Bound states of a waveguide junction with three leads

· · · · A · · ·
· ↑ · · B C · ·
← D E F G H I →
· J · K L M N ·
O P Q R · S · ·
· T U · · · · ·

A to U are unit squares. Each arrow continues its row or column to infinity. With hard walls, bound the eigenvalues λₙ of −∇² below the continuum.

Bounds are rounded outwards (lower ones down, upper ones up). Gaps and binding energies come from the printed numbers.

The leads are 1 wide, so the continuum's edge is π² = 9.869604. Cutting off the leads and separating these pieces, with Neumann conditions on all sides that aren't entirely wall, can only lower any level that lies below the edge:

piece | size | hard on | levels/π²
A | 1×1 | left, right, top | too high: 1 + (1/2)² = 5/4
BC | 2×1 | left, right | (1/2)² + 0 = 1/4; too high: 1 + 0 = 1
D | 1×1 | no side | 0 + 0 = 0; too high: 0 + 1 = 1
E | 1×1 | bottom, top | too high: 0 + 1 = 1
FKR | 1×3 | bottom, top | 0 + (1/3)² = 1/9; 0 + (2/3)² = 4/9; too high: 0 + 1 = 1
GHLM | 2×2 | no side | 0 + 0 = 0; 0 + (1/2)² = 1/4; (1/2)² + 0 = 1/4; (1/2)² + (1/2)² = 1/2; too high: 0 + 1 = 1
IN, QU | 1×2 | bottom, top | 0 + (1/2)² = 1/4; too high: 0 + 1 = 1
J | 1×1 | left, right | too high: 1 + 0 = 1
O | 1×1 | left, bottom, top | too high: (1/2)² + 1 = 5/4
PT | 1×2 | bottom | 0 + (1/4)² = 1/16; 0 + (3/4)² = 9/16; too high: 1 + (1/4)² = 17/16
S | 1×1 | left, right, bottom | too high: 1 + (1/2)² = 5/4

With twelve values below 1, at most twelve levels lie there. Hard walls around FGHIKLMN (4×2, with 5/16, 1/2 and 13/16) and PQTU (2×2, with 1/2) prove at least four.

Cut each lead off. A hard wall at the cut raises the levels. A Robin wall with the coefficient κ = √(t − ε), where t is that lead's threshold, can only lower any level that lies below the energy ε. With ε at the edge, finite elements (Lehmann–Goerisch from below, Ritz from above) bracket the count:

lead kept, in widths | Robin levels ≥ | hard levels ≤ | count | time
0 | 2.115, 3.127, 4.143, 4.200, 5.212, 6.820, 8.246, 8.956, 9.137, 9.672, 10.36 | 2.150, 4.154, 4.382, 5.252, 7.459, 8.208, 9.030, 9.143, 9.437, 10.37 | 9 to 10 | 1.3 s
1/2 | 2.134, 4.150, 4.295, 5.232, 6.179, 7.103, 8.281, 8.987, 9.144, 9.764, 10.38 | 2.137, 4.152, 4.311, 5.237, 6.889, 7.226, 8.324, 9.023, 9.150, 10.12 | 9 to 10 | 1.4 s
3/2 | 2.135, 4.150, 4.302, 5.234, 6.490, 7.157, 8.293, 9.000, 9.146, 9.785, 10.37 | 2.136, 4.151, 4.303, 5.235, 6.510, 7.162, 8.298, 9.007, 9.148, 9.919 | 9 to 10 | 1.6 s

Putting ε at each level gives the lower bounds below, and trial tails that decay at the rate κ give the upper ones. Binding is the edge minus the upper bound.

n | κ | lower | upper | binding/edge | gap/binding
1 | 2.78 | 2.13522 | 2.13524 | 78.4% | 0.00026%
2 | 2.391 | 4.15079 | 4.15086 | 57.9% | 0.0012%
3 | 2.359 | 4.30270 | 4.30277 | 56.4% | 0.0013%
4 | 2.152 | 5.23414 | 5.23421 | 47.0% | 0.0015%
5 | 1.835 | 6.49961 | 6.50017 | 34.1% | 0.017%
6 | 1.646 | 7.15944 | 7.15959 | 27.5% | 0.0055%
7 | 1.254 | 8.29534 | 8.29597 | 15.9% | 0.040%
8 | 0.9302 | 9.00368 | 9.00404 | 8.77% | 0.042%
9 | 0.8497 | 9.14687 | 9.14739 | 7.32% | 0.072%
10 | 0.2279 | 9.81748 | 9.81761 | 0.53% | 0.25%

So exactly ten levels lie below the edge, and the hard walls miss one. The maps give the trial probabilities in percent (uncertified), with the sign of ψ, or ± where both signs matter.

n = 1, with under 1% in the leads:
 ·  ·  ·  · <1  ·  ·
 ·  ·  ·  ·  4  4  ·
 · <1 <1  4 25 25  4
 · <1  ·  3 13 15  3
<1 <1 <1 <1  · <1  ·
 · <1 <1  ·  ·  ·  ·

n = 2, with under 1% in the leads:
  ·   ·   ·   ·  <1   ·   ·
  ·   ·   ·   ·  <1  <1   ·
  ·  <1  <1  +1  <1  −1  <1
  ·  +2   ·  +1  <1  −1  <1
 +1 +33 +24  +1   ·  <1   ·
  · +18 +17   ·   ·   ·   ·

n = 3, with under 1% in the leads:
  ·   ·   ·   ·  <1   ·   ·
  ·   ·   ·   ·  +1  <1   ·
  ·  <1  <1 +14 +13 −11 −12
  ·  <1   · +13  +9 −12 −10
 <1  −2  −1  <1   ·  <1   ·
  ·  −1  −1   ·   ·   ·   ·

n = 4, with under 1% in the leads:
  ·   ·   ·   ·  +1   ·   ·
  ·   ·   ·   · +23 +18   ·
  ·  <1  <1  −3 ±11 ±11  −2
  ·  <1   ·  −7  −8 −10  −4
 <1  <1  <1  −1   ·  −1   ·
  ·  <1  <1   ·   ·   ·   ·

n = 5, with 17% in the leads:
  ·   ·   ·   ·  <1   ·   ·
  ·   ·   ·   ·  <1  <1   ·
  · +65  +8  +1  <1  <1  <1
  ·  +8   ·  <1  <1  <1  <1
 <1  ±1  <1  <1   ·  <1   ·
  ·  <1  <1   ·   ·   ·   ·

n = 6, with 3% in the leads:
  ·   ·   ·   ·  <1   ·   ·
  ·   ·   ·   ·  +1  +2   ·
  ·  −1  +1 +11  ±5  ±6 +23
  ·  <1   · +10 −11 −15  +8
 <1  <1  <1  +2   ·  −1   ·
  ·  <1  <1   ·   ·   ·   ·

n = 7, with 1% in the leads:
  ·   ·   ·   ·  <1   ·   ·
  ·   ·   ·   ·  <1  −1   ·
  ·  −1  <1  +3  +2  <1  +1
  ·  +5   ·  −4  ±1  −1  <1
 +6 +29 −18 −16   ·  <1   ·
  ·  ±2  −9   ·   ·   ·   ·

n = 8, with 1% in the leads (rounding makes the sum 102%):
  ·   ·   ·   ·  +4   ·   ·
  ·   ·   ·   · +19  +5   ·
  ·  <1  <1  <1  −8  −9  −4
  ·  +2   ·  +6  ±2 +17  +3
 +1  +5  ±1  +4   ·  +5   ·
  ·  −2  −4   ·   ·   ·   ·

n = 9, with under 1% in the leads:
  ·   ·   ·   ·  −1   ·   ·
  ·   ·   ·   ·  −6  ±2   ·
  ·  <1  −2  −7  −5 +11  ±1
  ·  +3   · +11  +2  −6  −4
 +2  +8  ±2 +13   ·  −2   ·
  ·  −5  −7   ·   ·   ·   ·

n = 10, with 38% in the leads:
  ·   ·   ·   ·  −1   ·   ·
  ·   ·   ·   ·  −3  +2   ·
  ·  <1  +7 +14  −4  +9 −10
  ·  <1   ·  ±2  −6  +2  −2
 <1  <1  <1  <1   ·  <1   ·
  ·  <1  <1   ·   ·   ·   ·